Entropy of the four-colouring problem on the PtS net

The infinite PtS net has sites A, B, C and D in each cell (x,y,z). The bonds are A–B, A–B(−1,0,0), A–D(0,0,−1), A–D(−1,0,−1), B–C, B–C(0,−1,0), C–D, C–D(0,1,0) and their translates, where a bare letter means cell 0. Each site has one of the colours a, b, c, d, and δᵢⱼ is 1 for equal colours and 0 otherwise. The Boltzmann weight has a factor (1 − δᵢⱼ) for each bond. Z sums these weights on a box of N sites with free boundaries. Bound p = lim (ln Z)/N, the entropy per site.

Bounds are rounded outwards (lower ones down, upper ones up), and the gaps between them come from the printed numbers.

Give the states a, b, c, d independent probabilities (0, 1/2, 1/2, 0) on A and C; (1/2, 0, 0, 1/2) on B and D, which breaks no exclusion. No state has an entropy above p, so p ≥ 0.6931.

Order the sites by z, then y, then x, then letter, and write the weight as a product of one factor W per site, which depends on that site and on a few earlier ones, its shield. Summing over the last site turns its W into a number R(shield), and so on backwards, so each site multiplies Z by between min R and max R. Moving a positive factor from some sites in one W to their translates in another leaves p unchanged, and can make R more even. Each site is numbered 0, and its shield 1, 2, … is the first k of its list, but always includes those before the semicolon, with which it interacts.
A: B(−1,0,0), D(0,0,−1), D(−1,0,−1); C(0,−1,0), D(1,0,−1), C(1,−1,0), D(0,1,−1), D(1,1,−1)
B: A, C(0,−1,0); D(1,0,−1), D(0,0,−1), C(1,−1,0), D(0,1,−1), D(1,1,−1), D(−1,0,0)
C: B; C(0,−1,0), D(0,1,−1), D(−1,0,0), D(1,1,−1), D(−1,1,−1), C(−1,0,0), C(1,−1,0)
D: C, C(0,−1,0); D(−1,0,0), C(1,−1,0), D(−2,0,0), C(2,−1,0), D(0,−1,0), D(1,−1,0)
Shield states are listed up to permuting the colours. States that break an exclusion within the shield cannot occur, and are left out.

With nothing moved, only the sites that interact with site 0 matter.
A: W = (1 − δ₀₁)(1 − δ₀₂)(1 − δ₀₃), so R(aaa) = 3, R(aab) = R(aba) = R(abb) = 2, R(abc) = 1.
B: W = (1 − δ₀₁)(1 − δ₀₂), so R(aa) = 3, R(ab) = 2.
C: W = (1 − δ₀₁), and R = 3 always.
D: W = (1 − δ₀₁)(1 − δ₀₂), so R(aa) = 3, R(ab) = 2.
Hence 1 × 2 × 3 × 2 ≤ e^(4p) ≤ 3 × 3 × 3 × 3, and 0.621 ≤ p ≤ 1.099.

At k = 2, move factors from 1,2 of D to 0,2 of C.
A: W = (1 − δ₀₁)(1 − δ₀₂)(1 − δ₀₃), so R(aaa) = 3, R(aab) = R(aba) = R(abb) = 2, R(abc) = 1.
B: W = (1 − δ₀₁)(1 − δ₀₂), so R(aa) = 3, R(ab) = 2.
C: With the exclusion already obeyed on 1–2, W = (1 − δ₀₁) · (3/2)^δ₀₂, and R = 3/2 + 2 = 7/2 always.
D: W = (1 − δ₀₁)(1 − δ₀₂) · (2/3)^δ₁₂, and R = 3×2/3 = 2 always.
Hence 1 × 2 × 7/2 × 2 ≤ e^(4p) ≤ 3 × 3 × 7/2 × 2, and 0.659 ≤ p ≤ 1.036.

At k = 4, move factors from 1,3 of A to 0,4 of B; 1,2 of B to 0,4 of A; 2,4 of B to 0,3 of C and 1,2 of D to 0,2 of C.
A: W = (1 − δ₀₁)(1 − δ₀₂)(1 − δ₀₃) · (5/7)^(−δ₀₄ + δ₁₃), so R(aaaa) = 15/7, R(aaab) = 1 + 2×5/7 = 17/7, R(aabc) = R(abbc) = 12/5, R(abaa) = R(abab) = 10/7, R(abac) = 12/7, R(abca) = R(abcb) = R(abcc) = 1, R(abcd) = 7/5, and otherwise R = 2.
B: With the exclusion already obeyed on 1–4, W = (1 − δ₀₁)(1 − δ₀₂) · (7/5)^(δ₀₄ − δ₁₂) · (6/5)^δ₂₄, so R(aaab) = R(aabb) = R(aabc) = 1 + 2×5/7 = 17/7, and otherwise R = 12/5.
C: With the exclusion already obeyed on 1–2, W = (1 − δ₀₁) · (5/6)^δ₀₃ · (3/2)^δ₀₂, so R(abaa) = R(abab) = R(abac) = 3/2 + 2 = 7/2, R(abba) = R(abbb) = R(abbc) = 5/4 + 2 = 13/4, and otherwise R = 10/3.
D: W = (1 − δ₀₁)(1 − δ₀₂) · (2/3)^δ₁₂, and R = 3×2/3 = 2 always.
Hence 1 × 12/5 × 13/4 × 2 ≤ e^(4p) ≤ 17/7 × 17/7 × 7/2 × 2, and 0.686 ≤ p ≤ 0.931.

Next, arbitrary moved factors are optimized for each side separately, the lower one by a local search, which tries breaking the symmetry only up to k = 7. The upper bound is then the Markov entropy decomposition, which replaces the entropy per site by that of a site given its shield. Gaps are relative to Δ ≈ 0.827, the midpoint of the best bounds.
k | shield states | p ≥ | p ≤ | gap/Δ | time
1 | 10 | 0.711 | 1.099 | 47% | 0.2 s
2 | 10 | 0.738 | 1.036 | 36% | 0.2 s
3 | 18 | 0.738 | 0.973 | 28% | 0.3 s
4 | 50 | 0.776 | 0.901 | 15% | 0.3 s
5 | 174 | 0.785 | 0.888 | 12% | 0.7 s
6 | 646 | 0.791 | 0.878 | 11% | 2 s
7 | 2,163 | 0.791 | 0.872 | 9.8% | 14 s
8 | 7,979 | 0.791 | 0.863 | 8.7% | 5 s

The Bethe approximation, 0.8109, is not excluded by the bounds. At k = 5, the upper bound is 1.099 with nothing moved, no better with one-site factors, 0.899 with pairs, 0.893 with triples and 0.888 with four-site factors, as with all factors.